Bounds on the spread of a 10σ hole in CuCN

CuCN is linear, in the order Cu–C–N along z. It has Cu–C = 1.84 Å and C–N = 1.17 Å. Ĥ is the Coulomb Hamiltonian of 8 electrons (34 more are frozen) in 8 orbitals: 10σ² 11σ² 4π⁴ of Hartree–Fock (RHF) in def2-TZVP, and the span of their 4 most occupied MP2 natural virtuals. Its rounded integrals define a finite-basis problem, not the continuum one. Energies are in eV, with totals counted from E(RHF) = −1731.275 Eh. The Fock levels are 10σ −14.46 (60% on N), 11σ −12.08, 4π −11.19 (54% on N), 5π 10.12 (54% on C), 12σ 14.44 and 13σ 30.89. Percentages are uncertified weights of orbitals on atoms and, below, of vectors in excitations i → a of the RHF determinant (only the largest are listed).

ψ is the lowest of 492 ¹A₁ states (in C₂v). An electron is suddenly removed from 10σ. Bound the probability F(t) that the ion is left less than t above ψ, from k Lanczos steps on the normalized hole state. Their diagonal and off-diagonal elements a_k and b_k are fixed by its first 2k energy moments (ψ comes from an untimed, verified diagonalization). Bounds are rounded outwards. Widths are taken from the printed bounds; other table entries, intermediate steps and diagnostics use unrounded values.

The 10σ spin orbital has occupation 0.9940, and its hole spreads over 616 ²A₁ states with mean a₁ = 14.703, against Koopmans' 14.46. The variance, b₁² = 5.762², is 27% 11σ 4π → 5π, 20% 10σ 11σ → 12σ and 19% 10σ 4π → 5π. By Cantelli, F(7) ≤ 5.762²/(5.762² + 7.703²) ≈ 0.359 and F(31) ≥ 16.297²/(5.762² + 16.297²) ≈ 0.888.

With a₂ = 40.424 and b₂ = 12.660, the orthonormal polynomials at t = 19 are p₁ = 4.297/5.762 = 0.7457 and p₂ = (−21.424×0.7457 − 5.762)/12.660 = −1.7171. So a line at 19 can hold at most 1/(1 + 0.7457² + 1.7171²) ≈ 0.223. It does so when the Lanczos matrix is extended to 3×3 with the diagonal element 19 − 12.660×0.7457/(−1.7171) ≈ 24.5, which gives the rounded weights 0.7555 at 12.4, 0.2220 at 19 and 0.0225 at 48.2. By the Chebyshev–Markov–Stieltjes inequalities, its weight below t, without and with that line, encloses the true one: F(19) is in [0.755, 0.978]. No gap is needed.

The chain goes on with (a, b) = (54.2, 21.6), (64.9, 27.7), …, and 32 steps take 7 ms. The table bounds F(t), and its last row the most that any cell of a fine partition of the energy axis can hold:
t | k = 1 | k = 2 | k = 4 | k = 8 | k = 16 | k = 32
7 | [0, 0.359] | [0, 0.082] | [0, 0.007] | [0, 0.001] | [0, 0.001] | [0, 0.001]
11 | [0, 0.708] | [0, 0.402] | [0, 0.086] | [0, 0.017] | [0, 0.005] | [0, 0.001]
13 | [0, 0.920] | [0, 0.892] | [0, 0.840] | [0, 0.771] | [0.020, 0.129] | [0.022, 0.023]
15 | [0.002, 1] | [0.212, 0.974] | [0.697, 0.944] | [0.830, 0.931] | [0.916, 0.919] | [0.918, 0.919]
17 | [0.137, 1] | [0.588, 0.976] | [0.853, 0.947] | [0.888, 0.936] | [0.917, 0.920] | [0.918, 0.919]
19 | [0.357, 1] | [0.755, 0.978] | [0.890, 0.950] | [0.903, 0.941] | [0.917, 0.923] | [0.918, 0.919]
23 | [0.674, 1] | [0.870, 0.982] | [0.912, 0.961] | [0.918, 0.953] | [0.932, 0.940] | [0.938, 0.939]
31 | [0.888, 1] | [0.927, 0.992] | [0.930, 0.989] | [0.940, 0.983] | [0.956, 0.975] | [0.967, 0.972]
any one line | ≤ 1 | ≤ 0.97 | ≤ 0.94 | ≤ 0.92 | ≤ 0.90 | ≤ 0.90

Diagonalization (uncertified) finds the main lines 0.023 at 11.37 (88% 11σ hole), 0.90 at 13.24 (85% 10σ hole), 0.015 at 20.24 (93% 11σ 4π → 5π) and 0.029 at 28.73 (62% 11σ 4π → 5π). By k = 32, at least 10% of the 10σ hole is provably outside its strongest line.

For each hole, the same bounds on F at a window's two ends bound the weight in it:
hole | occupation | a₁ | b₁ | k | heaviest Ritz line | window | weight in it
10σ | 0.994 | 14.70 | 5.76 | 32 | 0.895 at 13.24 | 11 to 15 | [0.918, 0.919]
11σ | 0.994 | 12.29 | 4.75 | 32 | 0.932 at 11.37 | 9 to 13 | [0.931, 0.932]
4π | 0.973 | 12.08 | 4.19 | 32 | 0.966 at 11.34 | 9 to 13 | [0.965, 0.966]